Weighted cluster bounds for the ionic Hubbard model on a chain with triangles, 9-rings and five sites per cell at n = 1

Spin-½ electrons move on an infinite one-dimensional lattice with sites A, B, C, D and E in each cell. Each cell's bonds, with the far end's cell offset in brackets, are of four types:
  α: A–C, D–C(1)
  β: A–D
  γ: A–E, D–E
  δ: B–E(1), E–B(1)
Coordination numbers are 3 for A and D, 2 for B and C, and 4 for E.

  H = −Σ_bonds t T_ij + Σ_sites [U d_i + ε n_i],

with T_ij = Σ_σ (c†_iσ c_jσ + h.c.), n_i = n_i↑ + n_i↓ and d_i = n_i↑ n_i↓. Here t = 1 and U = 2; ε = 2 on A and D; ε = −2 on B, C and E. There is n = 1 electron per site, and e is the ground-state energy per site. How well do clusters of 2 to 8 sites, and stars, bound e from below?

Bounds are rounded outwards (lower ones down, upper ones up), and levels are rounded down unless marked “about”; a tiny safety margin can shift even round values. Unless stated otherwise, gaps and percentages come from the printed numbers.

Single bonds. Sharing each site's terms equally among its bonds writes H as a sum of two-site operators h.
  α, 2 per cell (1 = A, 2 = C): h = −T_12 + (2/3) d_1 + d_2 + (2/3) n_1 − n_2. With N = 0 to 4 electrons the lowest levels are 0, −1/6 − (1/6)√61 ≥ −1.4684, −2.3163, 1/3 − (1/3)√13 ≥ −0.8686 and 1.
  β, 1 per cell (1 = A, 2 = D): h = −T_12 + (2/3)(d_1 + d_2) + (2/3)(n_1 + n_2). The levels are 0, −1/3, 5/3 − (1/3)√37 ≥ −0.3610, 5/3 and 4.
  γ, 2 per cell (1 = A, 2 = E): h = −T_12 + (2/3) d_1 + 0.5 d_2 + (2/3) n_1 − 0.5 n_2. The levels are 0, 1/12 − (1/12)√193 ≥ −1.0744, −1.8430, 5/6 − (1/3)√13 ≥ −0.3686 and 1.5.
  δ, 2 per cell (1 = B, 2 = E): h = −T_12 + d_1 + 0.5 d_2 − n_1 − 0.5 n_2. The levels are 0, −0.75 − 0.25√17 ≥ −1.7808, −3.1705, −2.5 and −1.5.
The minima add, so e ≥ [2 × (−2.3163) − 0.361 + 2 × (−1.843) + 2 × (−3.1705)]/5 ≥ −3.0042.

Stars. Give each site its own terms, with μ = 0.5, and half of each of its bonds. Its neighbours then enter through a single orbital 2, with hopping ½√(Σt²).
  A and D: Σt² = 3 × 1², so h = −√0.75 T_12 + 2 d_1 + 1.5 n_1, with lowest level −0.7530 at N = 2.
  B: Σt² = 2 × 1², so h = −√0.5 T_12 + 2 d_1 − 2.5 n_1, with lowest level −1.75 − 0.25√73 ≥ −3.8861 at N = 2.
  C: Σt² = 2 × 1², so h = −√0.5 T_12 + 2 d_1 − 2.5 n_1, with lowest level −1.75 − 0.25√73 ≥ −3.8861 at N = 2.
  E: Σt² = 4 × 1², so h = −T_12 + 2 d_1 − 2.5 n_1, with lowest level −4.3921 at N = 2.
So e ≥ [2 × (−0.7530) − 3.8861 − 3.8861 − 4.3921 + 0.5 × 5]/5 ≥ −2.2341.

Upper bounds come from trial states. Uncorrelated sites, filled at random so as to minimize just the on-site terms, have energy −1.2. A Hartree–Fock state with no appreciable local spins and about equal densities on equivalent sites gives e ≤ −1.9909. Matrix-product states of bond dimension 16, 40 and 100 give e ≤ −1.9498, −1.9871 and −2.0029. A gap is the distance from a lower bound to −2.0029, relative to the energy −1.2 + 2.0029 = 0.8029 gained over the uncorrelated sites.

Anderson's clusters. Averaging a ground state over the lattice's symmetries keeps its energy and gives equivalent terms equal means. The equivalent sites are A ~ D. So if a cluster operator h has the same total coefficient, for each type of term, as one cell of H − μ Σ n_i, then 5e − 5μ = ⟨h⟩, which is at least the lowest level λ of h over all sectors of particle number and Sᶻ. Each bound has its own best μ, and a cluster's means refer to a mixture of the lowest states of h with the right density. Several clusters (I, II, …) may share h, and then their λ add. In equal sharing, each of them counts once for every symmetric copy that it has per cell. The table gives the lower bound on e when each total is shared equally, and when the shares are optimized. Sites are named by position, so B1 is site B of cell 1.
row | sites | shape | bonds | largest sector | equal weights | optimized | gap | seconds
(a) | A0 D0 E0; A0 C0 E0; B0 A1 E1 | triangle; path; path | 1β 2γ; 1α 1γ; 1γ 1δ | 9 | −2.6217 | −2.4057 | 50% | 0.2
(b) | A0 D0 E0; D0 A1 C1; E0 B1 E2 | triangle; path; path | 1β 2γ; 2α; 2δ | 9 | −2.4977 | −2.4682 | 58% | 0.2
(c) | A0 C0 D0 E0; A0 D0 E0 B1 | triangle, one dangling site; triangle, one dangling site | 1α 1β 2γ; 1β 2γ 1δ | 36 | −2.4930 | −2.2509 | 31% | 0.3
(d) | A0 C0 D0 E0; B0 E1 B2 E3 | triangle, one dangling site; path | 1α 1β 2γ; 3δ | 36 | −2.3889 | −2.2158 | 27% | 0.3
(e) | A0 D0 E0 B1 C1 | triangle, two dangling sites | 1α 1β 2γ 1δ | 100 | −2.2851 | −2.2263 | 28% | 0.2
(f) | A0 D0 E0 A1 B1 C1 | triangle, three dangling sites | 2α 1β 2γ 1δ | 400 | −2.2394 | −2.1798 | 22% | 0.5
(g) | B0 A1 C1 D1 E1 B2 | triangle, three dangling sites | 1α 1β 2γ 2δ | 400 | −2.2220 | −2.1533 | 19% | 0.5
(h) | A0 B0 D0 E0 A1 C1 E1 | triangle, four dangling sites | 2α 1β 3γ 1δ | 1225 | −2.3346 | −2.2202 | 27% | 2
(i) | B0 A1 C1 D1 E1 B2 C2 | triangle, four dangling sites | 2α 1β 2γ 2δ | 1225 | −2.1481 | −2.1481 | 18% | 0.4
(j) | B0 D0 A1 C1 D1 E1 B2 C2 | triangle, five dangling sites | 3α 1β 2γ 2δ | 4900 | −2.1345 | −2.0928 | 11% | 10
With equal weights (h) loses to some smaller cluster.

Number the sites as listed, from 1. Row (a) has bonds β 12, γ 13 23 in I, α 12, γ 13 in II and γ 23, δ 13 in III. Its optimized weights, at μ = 0.4, round to
  h on I = −T_12 + 2(n_1 + n_2)/2.
  h on II = −2 T_12 − 1.25 T_13 + 4.32 d_1 + 2 d_2 − 0.06 d_3 + 0.8 n_1 − 2.4 n_2 + 0.25 n_3.
  h on III = −0.75 T_23 − 2 T_13 − 0.32 d_2 + 2 d_1 + 2.06 d_3 + 0.4 n_2 − 2.4 n_1 − 2.65 n_3.
With 0, 1, 2, … electrons the lowest levels are about 0.000, 0.000, 0.000, 0.000, 0.000, 2.00, 4.00 on I; 0.00, −3.45, −5.723, −5.723, −5.721, −2.45, 3.56 on II; 0.00, −4.59, −8.307, −8.305, −8.306, −7.24, −5.56 on III. The proved minima give e ≥ [−0.0001 − 5.7234 − 8.3067 + 0.4 × 5]/5 ≥ −2.4061. A separate certificate, not shown, has less rounded coefficients, and its own minima over all particle numbers give −2.4057.

Row (d) has bonds α 12, β 13, γ 14 34 in I and δ 12 23 34 in II. Its optimized weights, at μ = 0.1, round to
  h on I = −2 T_12 − T_13 − 2.08 T_14 + 0.08 T_34 + 4.02 d_1 − 0.02 d_3 + 2 d_2 + 0.39 d_4 + 3.74 n_1 + 0.06 n_3 − 2.1 n_2 − 0.09 n_4.
  h on II = −0.58 T_12 − 0.91 T_23 − 0.51 T_34 + 0.17 d_1 + 1.83 d_3 + 1.67 d_2 − 0.06 d_4 − 0.32 n_1 − 1.78 n_3 − 1.86 n_2 − 0.15 n_4.
The levels are about 0.00, −2.93, −4.88, −5.232, −5.236, −5.240, −5.193, 0.78, 9.61 on I; 0.00, −2.85, −5.08, −5.75, −6.318, −6.344, −6.348, −5.69, −4.61 on II. The proved minima give e ≥ [−5.2400 − 6.3479 + 0.1 × 5]/5 ≥ −2.2176. A separate certificate with less rounded coefficients gives −2.2158.

Row (f) has bonds α 26 46, β 12, γ 13 23, δ 35. Its optimized weights, at μ = 0.64, round to
  h = −1.5 T_26 − 0.5 T_46 − T_12 − 0.54 T_13 − 1.46 T_23 − 2 T_35 + 0.64 d_1 + 3.09 d_2 + 0.27 d_4 + 2 d_5 + 2 d_6 + 2 d_3 + 0.7 n_1 + 1.92 n_2 + 0.1 n_4 − 2.64 n_5 − 2.64 n_6 − 2.64 n_3.
The levels are about 0.00, −4.90, −9.05, −12.10, −13.87, −14.100, −14.097, −13.71, −13.16, −11.82, −10.14, −6.28, −0.40. The proved minimum gives e ≥ [−14.1000 + 0.64 × 5]/5 = −2.1800. A separate certificate with less rounded coefficients gives −2.1798.

Row (g) has bonds α 23, β 24, γ 25 45, δ 15 56. In its certificate, at μ = 0.43, h is the sum over rows of the coefficient times the average of the operators.
operators | equal share | mean at equal shares (uncertified) | optimized coefficient, rounded
T_ij on γ bonds, total −2:
  T_25 | 1/2 | 0.59 | −1.54
  T_45 | 1/2 | 0.84 | −0.46
d_i on A and D, total 4:
  d_2 | 1/2 | 0.04 | 4.07
  d_4 | 1/2 | 0.005 | −0.07
n_i on A and D, total 3.14:
  n_2 | 1/2 | 0.49 | 2.91
  n_4 | 1/2 | 0.19 | 0.23
The terms that leave no choice add −2 T_23 − T_24 − 2(T_15 + T_56)/2 + 2(d_1 + d_6)/2 + 2 d_3 + 2 d_5 − 2.43(n_1 + n_6)/2 − 2.43 n_3 − 2.43 n_5.
The levels are about 0.00, −3.92, −7.36, −9.80, −11.36, −12.39, −12.915, −12.918, −12.921, −12.12, −11.05, −6.17, 1.70. The proved minimum gives e ≥ [−12.9215 + 0.43 × 5]/5 = −2.1543. A separate certificate with less rounded coefficients gives −2.1533. Equal weights let ⟨n_2⟩ exceed ⟨n_4⟩ by 0.30, and the optimum brings both to about 0.36.

Reweighting (g) gains 0.0687, or 31% of its gap at equal weights. By the unrounded bounds of separate runs, reweighting only n_i gives 57% of that gain, only d_i gives 23% and only T_ij gives 10%. Reweighting all but n_i gives 40%, all but d_i gives 94% and all but T_ij gives 58%.

The gap 0.1504 of (g) splits among the terms of H by the difference of their uncertified means:
term | coefficient per site | mean in the bound | in the best trial state | part of the gap
T_ij on α bonds | −0.4 | 1.283 | 0.960 | 0.129
T_ij on β bonds | −0.2 | 0.458 | 0.378 | 0.016
T_ij on γ bonds | −0.4 | 0.655 | 0.817 | −0.065
T_ij on δ bonds | −0.4 | 1.154 | 0.799 | 0.142
d_i on A and D | 0.8 | 0.020 | 0.014 | −0.005
d_i on B | 0.4 | 0.443 | 0.410 | −0.013
d_i on C | 0.4 | 0.640 | 0.673 | 0.013
d_i on E | 0.4 | 0.364 | 0.438 | 0.030
n_i on A and D | 0.8 | 0.363 | 0.302 | −0.049
n_i on B | −0.4 | 1.396 | 1.377 | 0.008
n_i on C | −0.4 | 1.621 | 1.656 | −0.014
n_i on E | −0.4 | 1.257 | 1.363 | −0.042

Result: −2.0928 ≤ e ≤ −2.0029, a gap of 11%. The lower bound comes from row (j), by a separate certificate that is not shown. The best mean-field energy found, −1.9909, is too high by 0.0120 to 0.1019.